Inner projections for two electrons on a 4-sphere

Two electrons on the surface of a 4-sphere in ℝ⁵ have H = −½(∇₁² + ∇₂²) + V, with V = 0.8/r along the chord r, for unit radius. For a radius of 0.8 bohr the energy is E/0.64 hartree. E is the second level of symmetry ³Dᵉ, whose states are functions of r times x₁y₁ − x₂y₂.

Bounds are rounded outwards (lower ones down, upper ones up). Gaps come from the printed numbers.

Write the state as f(r) times the free state with orbital momenta 0 and 2. On f, H = 5 + K + V, and means ⟨…⟩ have the weight r⁵(4 − r²)² on [0, 2]. Here Krᵏ = ¼k(k + 10) rᵏ − k(k + 4) rᵏ⁻², so Kr = −5/r + (11/4)r and Kr² = −12 + 6r². Its levels are 0, 6, 14, 24, … ⟨Krᵏ⟩ = 0 and ⟨r⟩ = 320/231 give ⟨r⁻¹⟩ = 16/21, ⟨r²⟩ = 2, ⟨r³⟩ = 1280/429, ⟨r⁴⟩ = 32/7 and ⟨r⁵⟩ = 1024/143.

Schwarz's inequality gives V ≥ |g⟩⟨g|/⟨g²/V⟩ for any g. Choosing g = (K − ε)f makes this weaker repulsion solvable: it lifts as many of K's levels above ε as the quadratic form G = ⟨fg⟩ + ⟨g²/V⟩ has negative directions. Try f = 1 − (1/2)r², with Kf = 6 − 3r² and 1/V = r/0.8:
⟨f²⟩ = ⟨1 − r² + (1/4)r⁴⟩ = 1 − 2 + 8/7 = 1/7
⟨rf²⟩ = ⟨r − r³ + (1/4)r⁵⟩ = 320/231 − 1280/429 + 256/143 = 192/1001.
So G = (240/1001)(ε − 6)² − (1/7)(ε − 6), negative from 6.000 to 6.596. Hence E − 5 ≥ 6.595.

At ε = 6.68, one of two levels must be lifted:
f = 1 + 0.294r − 0.698r²
g = −1.47/r + 1.696 − 1.15542r + 0.47464r²
⟨fg⟩ ≈ −0.134231
⟨g²/V⟩ ≈ 0.134161.
G ≈ −0.000070 < 0, so E − 5 ≥ 6.68. Bazley's projection on 2, 3, 4, 8 and 16 of K's eigenfunctions gives 6.625, 6.669, 6.6782, 6.68284 and 6.683163.

Building f from the first n of 1, r, r², …, with Rayleigh–Ritz in the same, encloses E − 5. Gaps are relative to V's shift of this level, about 0.683.
n | lower | upper | gap | time
3 | 6.6805 | 6.6834 | 0.42% | 10 ms
4 | 6.683165 | 6.683182 | 0.0025% | 20 ms
6 | 6.6831809596 | 6.6831809640 | 6.4×10⁻⁷% | 20 ms
So 11.6831809596 ≤ E ≤ 11.6831809640.